Proving Temple's hypothesis for ¹A₁, ³E and ¹E in two electrons on charges 3/2, 3/2, 3/2, 3/2 and 1/2 (centred tetrahedron, R = 1.5 bohr)

Two electrons move in the continuum around fixed point charges: X(2), X(3), X(4) and X(5) form a regular tetrahedron, at a distance R from X(1) at its centre, where R = 1.5. In atomic units Ĥ = h₁ + h₂ + 1/r₁₂, with h = −∇²/2 − (3/2)/r_X(1) − (3/2)/r_X(2) − (3/2)/r_X(3) − (3/2)/r_X(4) − (1/2)/r_X(5). Energies omit the Coulomb energy among the centres, (3/4)/1.5 + 3·(9/4)/1.5 + 3·(3/4)/2.4495 + 3·(9/4)/2.4495 ≈ 8.674. The point group is C3v, with X(1) at (0, 0, 0.23), X(2) at (0.71, 1.22, −0.27) and X(5) at (0, 0, 1.73) and the others placed by symmetry. In each of the sectors ¹A₁ (totally symmetric), ³E (transforming like x) and ¹E, the levels are E₀ ≤ E₁ ≤ …, with each multiplet counted once. How much repulsion must a bound on E₁ keep for Temple's inequality to bound E₀?

Bounds are rounded outwards (lower ones and ρ down, upper ones up). Gaps and widths come from the printed numbers, and the gaps are rounded up.

For a normalized ψ of K symmetrized correlated Gaussians, λ = ⟨Ĥ⟩ is an upper bound and r = (Ĥ − λ)ψ is the residual. If λ < ρ ≤ E₁, then (Ĥ − E₀)(Ĥ − ρ) ≥ 0, which gives Temple's E₀ ≥ λ − ‖r‖²/(ρ − λ). Even with half its kinetic energy, h is certified to stay above −5.9. So with T the electrons' kinetic energy and any s > 0, Ĥ + c ≥ (T + s)/2 for c = 11.8 + s/2. Dividing the product by Ĥ + c discounts the residual's short wavelengths, and gives the weighted bound E₀ ≥ λ − μ(ρ + c)/(ρ − λ) for a certified μ ≥ 2⟨r|(T + s)⁻¹|r⟩. Both norms are rounded up far enough to cover the rounding of λ.

The states of h below −1.08 are counted by the eigenvalues above 1 of its Birman–Schwinger kernel. Expanding that in 1425 Sturmians, with a bound on the rest, shows that eigenvalue number 27 is at most 0.966, so there are only 26: 9×a₁ + 8×e + a₂. Gaussian orbitals |i⟩ approximate those, and 2×e + a₁ more, marked °, allow for correlation. Bounds on their residuals prove h ≥ Σ eᵢ|i⟩⟨i| − 1.08(1 − P), where P projects on all 31. These are the main ones used below, with their radius about the centre of charge, their mean inverse distance from each kind of centre (which shows where they sit) and their e:

orbital | √⟨r²⟩ | ⟨1/r_X(1)⟩ | ⟨1/r_X(2)⟩ | ⟨1/r_X(5)⟩ | e
1a₁ | 1.04 | 1.53 | 0.72 | 0.58 | −4.491
1e | 1.58 | 0.72 | 0.85 | 0.44 | −3.410
2a₁ | 1.61 | 0.99 | 0.69 | 0.61 | −2.971
3a₁ | 1.89 | 0.83 | 0.57 | 0.63 | −2.513
2e | 2.0 | 0.60 | 0.58 | 0.44 | −2.164
3e | 2.3 | 0.53 | 0.48 | 0.47 | −1.897
4e | 3.0 | 0.45 | 0.42 | 0.33 | −1.659
5a₁ | 3.1 | 0.48 | 0.40 | 0.41 | −1.586
7e | 3.7 | 0.34 | 0.33 | 0.30 | −1.203
9e° | 2.7 | 0.76 | 0.69 | 0.43 | −0.749

Without repulsion a configuration has its bare energy, the sum of its e. A state with an electron outside P is only known to lie above −4.491 − 1.08 = −5.571, a ceiling on every bound from these orbitals. Bazley's projection restores part of the repulsion: by Cauchy–Schwarz, 1/r₁₂ is at least the operator that is (Q r₁₂ Q)⁻¹ on a set Q of configurations and 0 elsewhere, so that replacement lowers every level. A bound is set either by an eigenvalue of the matrix inside Q or by something left outside. Q starts from the lowest two configurations. Each later step adds the lowest one outside if that holds the bound down, and otherwise the one that gains most at that step. The first few give a certificate: with their bare energies D on a diagonal and a rounded matrix M ≥ Q r₁₂ Q, completing squares in D + M⁻¹ − x leaves as many negative ones as there are eigenvalues below x. That is done with the exact M⁻¹ and shown rounded, without terms under 0.0005, and rounding M and x can leave it a little below the table's row for the same configurations. The conclusions use each table's last row, and not these short certificates. Each table also shows how far below λ the two bounds on E₀ fall with that ρ, rounded up.

¹A₁ has 10·11/2 (a₁⊗a₁) + 10·11/2 (e⊗e) + 1·2/2 (a₂⊗a₂) = 111 configurations. With K = 128 (62 s), λ = −8.0951287, ‖r‖² = 0.0810, s = 2, c = 12.8 and μ = 1.53×10⁻⁵.

added to Q | its bare energy | ρ set by | ρ | ρ − λ | Temple gap | weighted gap
nothing |  | 1a₁ 2a₁ | −7.462 | 0.6331287 | 0.128 | 0.0001290
(1a₁)² | −4.491 − 4.491 = −8.982 | 1a₁ 2a₁ | −7.462 | 0.6331287 | 0.128 | 0.0001290
1a₁ 2a₁ | −4.491 − 2.971 = −7.462 | 1a₁ 3a₁ | −7.004 | 1.0911287 | 0.0743 | 0.0000813
1a₁ 3a₁ | −4.491 − 2.513 = −7.004 | (1e)² | −6.820 | 1.2751287 | 0.0636 | 0.0000718
(1e)² | −3.410 − 3.410 = −6.820 | Q's matrix | −6.814 | 1.2811287 | 0.0633 | 0.0000715
1a₁ 5a₁ | −4.491 − 1.586 = −6.077 | Q's matrix | −6.799 | 1.2961287 | 0.0625 | 0.0000709
(2a₁)² | −2.971 − 2.971 = −5.942 | Q's matrix | −6.792 | 1.3031287 | 0.0622 | 0.0000706
all 111 |  | Q's matrix | −6.756 | 1.3391287 | 0.0605 | 0.0000691

Dropping the repulsion already gives ρ > λ. For the first three, with x = −6.815:

rows of M | rows of M⁻¹, to four decimals | diagonal of D + M⁻¹ − x
1.339  −0.279  −0.331 | 0.8083  0.1330  0.1367 | −1.3587
−0.279  1.631  0.063 | 0.1330  0.6358  0.0021 | −0.0112
−0.331  0.063  1.896 | 0.1367  0.0021  0.5512 | 0.3622

The quadratic form is about −1.359(v₁ − 0.098v₂ − 0.101v₃)² + 0.376(v₃ + 0.041v₂)² + 0.0012v₂². Outside Q nothing is below (1e)² at −6.820, so E₁ ≥ −6.82.

³E has 10·10 (a₁⊗e) + 10·9/2 (e⊗e) + 10·1 (e⊗a₂) = 155 configurations. With K = 128 (61 s), λ = −7.341672, ‖r‖² = 0.119, s = 2, c = 12.8 and μ = 3.52×10⁻⁵.

added to Q | its bare energy | ρ set by | ρ | ρ − λ | Temple gap | weighted gap
nothing |  | 1a₁ 2e | −6.655 | 0.686672 | 0.174 | 0.000316
1a₁ 1e | −4.491 − 3.410 = −7.901 | 1a₁ 2e | −6.655 | 0.686672 | 0.174 | 0.000316
1a₁ 2e | −4.491 − 2.164 = −6.655 | 1a₁ 3e | −6.388 | 0.953672 | 0.125 | 0.000237
1a₁ 3e | −4.491 − 1.897 = −6.388 | 1e 2a₁ | −6.381 | 0.960672 | 0.124 | 0.000236
1e 2a₁ | −3.410 − 2.971 = −6.381 | Q's matrix | −6.188 | 1.153672 | 0.104 | 0.000202
1a₁ 7e | −4.491 − 1.203 = −5.694 | Q's matrix | −6.181 | 1.160672 | 0.103 | 0.000201
1a₁ 9e° | −4.491 − 0.749 = −5.240 | Q's matrix | −6.177 | 1.164672 | 0.103 | 0.000201
all 155 |  | Q's matrix | −6.158 | 1.183672 | 0.101 | 0.000198

Dropping the repulsion already gives ρ > λ. For the first three, with x = −6.188:

rows of M | rows of M⁻¹, to four decimals | diagonal of D + M⁻¹ − x
1.980  −0.018  −0.025 | 0.5052  0.0043  0.0054 | −1.2078
−0.018  2.138  −0.026 | 0.0043  0.4678  0.0052 | 0.0008
−0.025  −0.026  2.353 | 0.0054  0.0052  0.4251 | 0.2251

The quadratic form is about −1.208(v₁ − 0.004v₂ − 0.004v₃)² + 0.225(v₃ + 0.023v₂)² + 0.0007v₂². Outside Q nothing is below 1e 2a₁ at −6.381, so E₁ ≥ −6.381.

¹E has 10·10 (a₁⊗e) + 10·11/2 (e⊗e) + 10·1 (e⊗a₂) = 165 configurations. With K = 128 (62 s), λ = −7.159328, ‖r‖² = 0.134, s = 2, c = 12.8 and μ = 5.16×10⁻⁵.

added to Q | its bare energy | ρ set by | ρ | ρ − λ | Temple gap | weighted gap
nothing |  | (1e)² | −6.820 | 0.339328 | 0.395 | 0.000910
1a₁ 1e | −4.491 − 3.410 = −7.901 | (1e)² | −6.820 | 0.339328 | 0.395 | 0.000910
(1e)² | −3.410 − 3.410 = −6.820 | 1a₁ 2e | −6.655 | 0.504328 | 0.266 | 0.000629
1a₁ 2e | −4.491 − 2.164 = −6.655 | 1a₁ 3e | −6.388 | 0.771328 | 0.174 | 0.000429
1a₁ 3e | −4.491 − 1.897 = −6.388 | 1e 2a₁ | −6.381 | 0.778328 | 0.173 | 0.000426
1e 2a₁ | −3.410 − 2.971 = −6.381 | Q's matrix | −6.320 | 0.839328 | 0.160 | 0.000399
1e 4e | −3.410 − 1.659 = −5.069 | Q's matrix | −6.311 | 0.848328 | 0.158 | 0.000395
all 165 |  | Q's matrix | −6.286 | 0.873328 | 0.154 | 0.000385

Dropping the repulsion already gives ρ > λ. For the first three, with x = −6.319:

rows of M | rows of M⁻¹, to four decimals | diagonal of D + M⁻¹ − x
1.561  −0.333  0.112 | 0.6646  0.1054  −0.0210 | −0.9174
−0.333  2.042  −0.293 | 0.1054  0.5165  0.0672 | 0.0155
0.112  −0.293  2.076 | −0.0210  0.0672  0.4923 | 0.1563

The quadratic form is about −0.917(v₁ − 0.115v₂ + 0.023v₃)² + 0.157(v₃ + 0.413v₂)² + 0.0009v₂². Outside Q nothing is below 1a₁ 3e at −6.388, so E₁ ≥ −6.388.

Below, E₀ is enclosed by λ and the smallest gap. Separate Ritz calculations bound E₁ from above. The width of E₀'s enclosure is given relative to the ionization energy (the ion's ground energy, from a separate trial function, less this level's upper bound: −4.490 + 8.095 = 3.605 for ¹A₁, −4.490 + 7.341 = 2.851 for ³E, −4.490 + 7.159 = 2.669 for ¹E).

sector | leading configurations of E₀ → E₁ (uncertified) | E₀ | width | E₁ | E₁ − E₀
¹A₁ | (1a₁)² (95%) → 1a₁ 2a₁ (88%) | [−8.0951978, −8.0951287] | 0.0019% | [−6.756, −6.677] | [1.339, 1.419]
³E | 1a₁ 1e (99%) → 1a₁ 2e (97%) | [−7.341870, −7.341672] | 0.0069% | [−6.158, −6.135] | [1.183, 1.207]
¹E | 1a₁ 1e (95%) → (1e)² (71%) | [−7.159713, −7.159328] | 0.014% | [−6.286, −6.251] | [0.873, 0.909]

The second Ritz value of ψ's Gaussians, −6.655 in ¹A₁, −6.023 in ³E and −6.209 in ¹E, is above E₁ and would be a false ρ. The lowest triplet is ³E, as the same methods give ³A₁ ≥ −6.907 and ³A₂ ≥ −6.367.